Two-electron density-matrix bounds for the pyrrolyl radical (C₄H₄N), (11e, 10o)

The model geometry is planar C2v, with these bond lengths in Å: C1–N, C4–N 1.33; C1–C2, C3–C4 1.44; C2–C3 1.36; C1–H1, C4–H4 1.07; C2–H2, C3–H3 1.07. Angles: N–C1–C2 111°, H1–C1–C2 127°, H2–C2–C1 126°. H is the Coulomb Hamiltonian of 11 electrons in the 10 natural orbitals of a ²A₂ CASSCF/cc-pVDZ solution, with 12 inner orbitals (7 a₁, 5 b₂) kept full. This finite model is defined by its integrals in double precision, and its lower bounds say nothing about the continuum.

Orbitals (C2v labels; main atomic weights):
1 (a₁): σ(C–N); N 2p 69%, C1/C4 2s 12%
2 (a₁): σ(C1–C2, C3–C4); C2/C3 2p 46%, C1/C4 2p 34%
3 (b₂): σ(C1–C2, C3–C4); C1/C4 2p 37%, C2/C3 2p 33%
4 (b₁): π(C–N, C–C); C2/C3 2p 47%, C1/C4 2p 36%
5 (b₁): π(C–N, C–C); C2/C3 2p 46%, N 2p 42%
6 (a₂): π(C1–C2, C3–C4); C1/C4 2p 80%, C2/C3 2p 19%
7 (b₁): π*(C–N); C1/C4 2p 53%, N 2p 40%
8 (a₂): π*(C–C); C2/C3 2p 81%, C1/C4 2p 19%
9 (a₁): σ*(C1–C2, C3–C4); C1/C4 2p 30%, C2/C3 2p 26%, C1/C4 2s 21%
10 (b₂): σ*(C1–C2, C3–C4); C2/C3 2p 35%, C1/C4 2s 23%, C1/C4 2p 23%

The determinant Φ with occupations |2222210000⟩ and unpaired spins up lies at −208.1974 hartree. E is H's lowest doublet eigenvalue, in millihartree (mEh) from there, and −E will be called the correlation energy. How closely does each positivity condition bound E, and what does it forbid?

Energy bounds are rounded outwards (lower ones down, upper ones up). The gaps and percentages that follow come from the printed numbers, and are rounded down where marked ≥.

⟨H⟩ is linear in the one- and two-electron density matrices (the moments), so its minimum under conditions that every state obeys is a lower bound, here certified in interval arithmetic. The minimizing moments are called the optimum. With annihilators a, occupations n = a†a and their total N, ⟨B†B⟩ ≥ 0 for any linear combination B of monomials aa (D), a†a† (Q) or a†a (G). For aaa (T1) or a†aa (T2), the three-electron terms cancel in ⟨B†B + BB†⟩ ≥ 0. With S_z = S = 1/2, the sum rules are ⟨X(N↑ − 6)⟩ = ⟨X(N↓ − 5)⟩ = ⟨XS₊⟩ = 0 for X = 1 or a†a. They fix 15 ↑↑, 30 ↑↓ and 10 ↓↓ electron pairs, and 6, 20 and 10 hole pairs. The 1,904 distinct moments fill blocks of these sizes.
operators | A₁ | A₂ | B₁ | B₂
D, Q, ΔS_z = 0 | 26 | 24 | 26 | 24
D, Q, ΔS_z = ±1 | 8 | 12 | 13 | 12
G, ΔS_z = 0 | 52 | 48 | 52 | 48
G, ΔS_z = ±1 | 26 | 24 | 26 | 24
T1, ΔS_z = ±1/2 | 111 | 114 | 111 | 114
T1, ΔS_z = ±3/2 | 28 | 32 | 28 | 32
T2, ΔS_z = ±1/2 | 363 | 362 | 363 | 362
T2, ΔS_z = ±3/2 | 111 | 114 | 111 | 114

H couples Φ by V = 84 mEh to a function with occupations |2221211000⟩ that lies Δ = 634 above it, so those two alone reach about Δ/2 − √(V² + Δ²/4) = −11. Full CI (6,920 ²A₂ functions) gives a state Ψ with the leading weights |2222210000⟩ 0.891, |2221211000⟩ 0.013, |2222111000⟩ 0.012, |2222012000⟩ 0.011, |2221120100⟩ 0.011, |2221110200⟩ 0.0066 and occupations 1.996, 1.982, 1.981, 1.943, 1.909, 1.008, 0.078, 0.064, 0.020, 0.018. Another doublet lies only about 42 mEh higher, so an optimum may resemble a mixture of states more than Ψ. Ψ proves E ≤ −110.429 and is numerically exact, so a lower bound's gap to that is its own slack. Among cheaper upper bounds, CISD (173 functions) gives −102.1, CISDT (990 functions) gives −106.4 and CISDTQ (2,941 functions) gives −110.22, with excitations counted by orbital occupations.

In the ladder, Pauli caps each spin orbital at one electron. An eigenvalue is the least value of a condition's mean square over B with coefficients of norm 1, and the last column has those below −10⁻⁵ of the next two conditions, at each optimum.
conditions | E ≥ | gap | gap over −E | seconds | eigenvalues
D | −7813 | 7702.571 | 6975% | 5.1 | Q −4.5, G −25
D+Pauli | −5527 | 5416.571 | 4905% | 4.4 | Q −1.0, G −7.6
DQ | −1484 | 1373.571 | 1244% | 4.9 | G −3.2, T1 −0.50
DG | −146.6 | 36.171 | 33% | 6.0 | Q −0.031, T1 −0.030
DQG | −137.4 | 26.971 | 24% | 6.1 | T1 −0.017, T2 −0.031
DQG+T1 | −121.72 | 11.291 | 10% | 16 | T2 −0.0080
DQG+T2 | −111.388 | 0.959 | 0.87% | 114 | T1 −0.00027
DQG+T1+T2 | −111.378 | 0.949 | 0.86% | 137 | –

D alone lets orbital 3 [σ(C1–C2, C3–C4)] hold 5.34 electrons, and Pauli closes 30% of the D gap.

The D+Pauli optimum violates Q, for example on orbitals 1 [σ(C–N)] and 3 [σ(C1–C2, C3–C4)]. For B = a†₁↑a†₃↑, B†B = (1−n₁↑)(1−n₃↑) = 1 − n₁↑ − n₃↑ + n₁↑n₃↑ has the rounded mean 0.000 in Ψ, but −0.996 in that optimum. In all, Q closes 75% of the D+Pauli gap. Imposing this inequality alone gives E ≥ −5520, or 0.2% of the gain from Q. All of Q on these 2 orbitals gives E ≥ −5459, or 1.7% of that gain.

The DQ optimum violates G, for example on orbitals 1 [σ(C–N)], 2 [σ(C1–C2, C3–C4)], 6 [π(C1–C2, C3–C4)] and 8 [π*(C–C)]. Take B₁ = a†₁↓a₆↓ and B₂ = a†₂↑a₈↑.
rounded mean of | Ψ | DQ
B₁†B₁ = (1−n₁↓)n₆↓ = n₆↓ − n₁↓n₆↓ | 0.000 | 0.495
B₂†B₂ = (1−n₂↑)n₈↑ = n₈↑ − n₂↑n₈↑ | 0.001 | −0.171
B₁†B₂ = a†₆↓a₁↓a†₂↑a₈↑ = −a†₂↑a†₆↓a₈↑a₁↓ | 0.000 | −0.829
The last column's −0.171 for B₂ is already impossible, and the cross term makes it worse. For B = B₁ + B₂, ⟨B†B⟩ = 0.495 − 0.171 − 2×0.829 = −1.334, against 0.001 in Ψ. In all, G closes 98% of the DQ gap. Imposing this 2×2 block alone gains next to nothing. All of G on these 4 orbitals gives E ≥ −1462, or 1.6% of the gain from G.

The DG optimum violates Q, for example on orbitals 4, 5 [π(C–N, C–C)] and 7 [π*(C–N)]. Take B₁ = a†₅↑a†₇↑ and B₂ = a†₄↑a†₇↑.
rounded mean of | Ψ | DG
B₁†B₁ = (1−n₅↑)(1−n₇↑) = 1 − n₅↑ − n₇↑ + n₅↑n₇↑ | 0.023 | 0.008
B₂†B₂ = (1−n₄↑)(1−n₇↑) = 1 − n₄↑ − n₇↑ + n₄↑n₇↑ | 0.010 | 0.006
B₁†B₂ = −(1 − n₇↑)a†₄↑a₅↑ | 0.012 | 0.011
In the last column the cross term's size exceeds the Cauchy–Schwarz limit √(0.008×0.006) = 0.007. For B = B₁ − B₂, ⟨B†B⟩ = 0.008 + 0.006 − 2×0.011 = −0.008, against 0.009 in Ψ. In all, Q closes 25% of the DG gap. Imposing this 2×2 block alone gives E ≥ −146.4, or 2.2% of the gain from Q. All of Q on these 3 orbitals gives E ≥ −146.1, or 5.4% of that gain.

The DQG optimum violates T1, for example on orbitals 5 [π(C–N, C–C)], 7 [π*(C–N)] and 8 [π*(C–C)]. Take B₁ = a₈↑a₇↓a₇↑ and B₂ = a₈↑a₅↓a₅↑ (braces are anticommutators).
rounded mean of | Ψ | DQG
{B₁†, B₁} = n₇↑n₇↓n₈↑ + (1−n₇↑)(1−n₇↓)(1−n₈↑) = 1 − n₇↑ − n₇↓ − n₈↑ + n₇↑n₇↓ + n₇↑n₈↑ + n₇↓n₈↑ | 0.908 | 0.931
{B₂†, B₂} = n₅↑n₅↓n₈↑ + (1−n₅↑)(1−n₅↓)(1−n₈↑) | 0.021 | 0.011
{B₁†, B₂} = [n₈↑ + (1−n₈↑)]a†₇↑a†₇↓a₅↓a₅↑ = a†₇↑a†₇↓a₅↓a₅↑ | −0.103 | −0.126
In the last column the cross term's size exceeds the Cauchy–Schwarz limit √(0.931×0.011) = 0.101. For B = B₁ + 6B₂, ⟨B†B + BB†⟩ = 0.931 + 36×0.011 − 12×0.126 = −0.185, against 0.428 in Ψ. In all, T1 closes 58% of the DQG gap. Imposing this 2×2 block alone gains next to nothing. All of T1 on these 3 orbitals gains next to nothing.

The DQG optimum violates T2, for example on orbitals 4, 5 [π(C–N, C–C)], 7 [π*(C–N)] and 8 [π*(C–C)]. Take B₁ = a†₇↑a₈↑a₅↓ and B₂ = a†₇↑a₈↑a₄↓.
rounded mean of | Ψ | DQG
{B₁†, B₁} = n₅↓(1−n₇↑)n₈↑ + (1−n₅↓)n₇↑(1−n₈↑) = n₇↑ − n₅↓n₇↑ + n₅↓n₈↑ − n₇↑n₈↑ | 0.044 | 0.025
{B₂†, B₂} = n₄↓(1−n₇↑)n₈↑ + (1−n₄↓)n₇↑(1−n₈↑) | 0.036 | 0.014
{B₁†, B₂} = [(1−n₇↑)n₈↑ − n₇↑(1−n₈↑)]a†₅↓a₄↓ = −(n₇↑ − n₈↑)a†₅↓a₄↓ | −0.031 | −0.027
In the last column the cross term's size exceeds the Cauchy–Schwarz limit √(0.025×0.014) = 0.019. For B = B₁ + B₂, ⟨B†B + BB†⟩ = 0.025 + 0.014 − 2×0.027 = −0.015, against 0.018 in Ψ. In all, T2 closes 96% of the DQG gap. Imposing this 2×2 block alone gains next to nothing. All of T2 on these 4 orbitals gives E ≥ −136.7, or 2.7% of the gain from T2.

The DQG+T1 optimum violates T2, for example on orbitals 1 [σ(C–N)], 2, 3 [σ(C1–C2, C3–C4)], 5 [π(C–N, C–C)], 7 [π*(C–N)] and 9, 10 [σ*(C1–C2, C3–C4)]. Take B₁ = a†₇↓a₃↑a₁↑, B₂ = a†₅↓a₁₀↑a₂↑ and B₃ = a†₅↓a₉↑a₃↑, with {B₁†, B₂} = 0.
rounded mean of | Ψ | DQG+T1
{B₁†, B₁} = n₁↑n₃↑(1−n₇↓) + (1−n₁↑)(1−n₃↑)n₇↓ = n₇↓ + n₁↑n₃↑ − n₁↑n₇↓ − n₃↑n₇↓ | 0.96232 | 0.96018
{B₂†, B₂} = n₂↑(1−n₅↓)n₁₀↑ + (1−n₂↑)n₅↓(1−n₁₀↑) | 0.00474 | 0.00493
{B₃†, B₃} = n₃↑(1−n₅↓)n₉↑ + (1−n₃↑)n₅↓(1−n₉↑) | 0.00505 | 0.00411
{B₁†, B₃} = −[n₃↑ + (1−n₃↑)]a†₁↑a†₅↓a₉↑a₇↓ = −a†₁↑a†₅↓a₉↑a₇↓ | −0.01634 | −0.02698
{B₂†, B₃} = [(1−n₅↓) + n₅↓]a†₂↑a†₁₀↑a₉↑a₃↑ = a†₂↑a†₁₀↑a₉↑a₃↑ | −0.00431 | −0.00418
For B = B₁ + 23B₂ + 28B₃, the last column gives ⟨B†B + BB†⟩ = 0.96018 + 529×0.00493 + 784×0.00411 − 56×0.02698 − 1288×0.00418 = −0.10433, against 0.96266 in Ψ. In all, T2 closes 92% of the DQG+T1 gap. Imposing this 3×3 block alone gains next to nothing. All of T2 on these 7 orbitals gives E ≥ −121.68, or 0.4% of the gain from T2.

The optima's moments, here and above, are uncertified. In this selection, n with no arrow counts both spins, and S is an orbital's spin.
rounded mean of | Ψ | DQG+T1+T2 | DQG+T1 | DQG | DQ
n₁ | 1.996 | 1.996 | 1.988 | 1.985 | 1.487
n₂ | 1.982 | 1.982 | 1.976 | 1.976 | 1.012
n₃ | 1.981 | 1.980 | 1.975 | 1.973 | 1.012
n₄ | 1.943 | 1.942 | 1.941 | 1.934 | 1.238
n₅ | 1.909 | 1.906 | 1.883 | 1.853 | 1.243
n₆ | 1.008 | 1.009 | 1.034 | 1.056 | 1.007
n₇ | 0.078 | 0.080 | 0.087 | 0.095 | 1.018
n₈ | 0.064 | 0.065 | 0.072 | 0.079 | 0.999
n₉ | 0.020 | 0.021 | 0.024 | 0.026 | 0.994
n₁₀ | 0.018 | 0.019 | 0.020 | 0.023 | 0.992
a†₇↑a†₇↓a₅↓a₅↑ | −0.103 | −0.103 | −0.105 | −0.126 | −0.012
a†₈↑a†₈↓a₅↓a₅↑ | −0.077 | −0.078 | −0.080 | −0.085 | −0.013
a†₈↑a†₈↓a₄↓a₄↑ | −0.055 | −0.055 | −0.060 | −0.060 | 0.009
S₄·S₅ | −0.015 | −0.015 | −0.012 | −0.015 | 0.036
S₆·S₇ | −0.013 | −0.013 | −0.013 | −0.014 | −0.197

So −111.378 ≤ E ≤ −110.429. CISD provably holds at least 102.1/137.4 ≥ 74.3% of the correlation energy by DQG, and 102.1/111.378 ≥ 91.6% by DQG+T1+T2.